Low levels of an attractive power law, bounded by tangent power laws

In the continuum in three dimensions, H = −∇² + V(r) (ħ = 1, mass ½), with V(r) = −1/r^(5/4). A level (n,ℓ) has n radial nodes and angular momentum ℓ. Bound (0,0), (0,1), (1,0), (0,3), (2,0), (1,2), (2,1), (1,3) and (3,0), with errors relative to each level's binding energy.

Bounds are rounded outwards (lower ones down, upper ones up). Errors and gaps come from the printed numbers.

Here V′ = 1.25/r^(9/4) is positive, and V″ = −2.8125/r^(13/4). If V is a convex function of h(r), each tangent c + a h lies below V and bounds every level from below, by min–max. Concavity gives upper bounds. Any contact radius t is valid. The tables round the best t, and give the tangent's a and c, the level in the potential a h, and the bound that results. Errors are measured from the middle of the node count's intervals, in the last table.

For h = −1/r, rV″ + 2V′ = −0.3125/r^(9/4) is negative, so V is concave in h. Then a = 1.25/t^(1/4) and c = 0.25/t^(5/4). The Coulomb levels give E ≤ c − 0.25a²/N², with N = n + ℓ + 1. This is best where t³V′ = 1.25t^(3/4) equals 2N².
level | N | t | a | c | level of a h | upper | error
(0,0) | 1 | 1.87 | 1.069 | 0.1143 | −0.2857 | −0.171 | 22%
(0,1) | 2 | 11.9 | 0.67301 | 0.011311 | −0.028309 | −0.0169 | 12%
(1,0) | 2 | 11.9 | 0.67301 | 0.011311 | −0.028309 | −0.0169 | 36%
(0,3) | 4 | 75 | 0.42476 | 0.0011327 | −0.0028191 | −0.001686 | 5.6%
(2,0) | 3 | 35 | 0.5139 | 0.002937 | −0.007336 | −0.00439 | 41%
(1,2) | 4 | 75 | 0.42476 | 0.001133 | −0.002819 | −0.00168 | 18%
(2,1) | 4 | 75 | 0.42476 | 0.001133 | −0.002819 | −0.00168 | 30%
(1,3) | 5 | 137 | 0.365367 | 0.0005334 | −0.0013349 | −0.000801 | 14%
(3,0) | 4 | 75 | 0.42476 | 0.001133 | −0.002819 | −0.00168 | 43%

For h = −1/r^(3/2), rV″ + 5V′/2 = 0.3125/r^(9/4) is positive, so V is convex in h. Then a = 5t^(1/4)/6 and c = −1/(6t^(5/4)). By scaling, E ≥ c + ε a⁴, where ε is a node-count bound for −∇² − 1/r^(3/2).
level | ε | t | a | c | level of a h | lower | error
(0,0) | −0.29863 | 1.18 | 0.8685 | −0.1355 | −0.1699 | −0.306 | 39%
(0,1) | −0.0026538 | 9.6 | 1.467 | −0.00986 | −0.01229 | −0.0222 | 16%
(1,0) | −0.011156 | 5.1 | 1.2523 | −0.02175 | −0.02744 | −0.0492 | 85%
(0,3) | −0.000032362 | 68 | 2.393 | −0.000854 | −0.001061 | −0.00192 | 7.5%
(2,0) | −0.0014003 | 12.8 | 1.57624 | −0.006884 | −0.008644 | −0.01553 | 110%
(1,2) | −0.000055882 | 53 | 2.2485 | −0.001165 | −0.001428 | −0.00260 | 27%
(2,1) | −0.00011355 | 39 | 2.0825 | −0.001710 | −0.002136 | −0.00385 | 60%
(1,3) | −0.000012278 | 105 | 2.6676 | −0.0004959 | −0.0006217 | −0.001118 | 20%
(3,0) | −0.00030303 | 25 | 1.86339 | −0.002981 | −0.003653 | −0.00664 | 125%

A validated node count gives the true levels. They are shown with the gap between the best bounds above and the uncertified mean radius:
level | E between | envelope gap | ⟨r⟩
(0,0) | −0.2204 and −0.2203 | 61% | 2.61
(0,1) | −0.01914 and −0.01913 | 28% | 14.5
(1,0) | −0.02655 and −0.02654 | 122% | 13.9
(0,3) | −0.0017863 and −0.0017862 | 13% | 84.0
(2,0) | −0.007409 and −0.007408 | 150% | 38.6
(1,2) | −0.002040 and −0.002039 | 45% | 91.5
(2,1) | −0.002401 and −0.002400 | 90% | 89.9
(1,3) | −0.0009295 and −0.0009294 | 34% | 163
(3,0) | −0.002956 and −0.002955 | 168% | 80.3

Of the eight steps between these levels in order of energy, the envelopes prove (0,0) < (1,0), (0,1) < (2,0) and (0,3) < (1,3). Concavity in −1/r itself (Baumgartner–Grosse–Martin) puts (1,0) below (0,1), (1,2) below (0,3), (2,1) below (1,2) and (3,0) below (2,1), in fact by 0.0074, 0.00025, 0.00036 and 0.00056.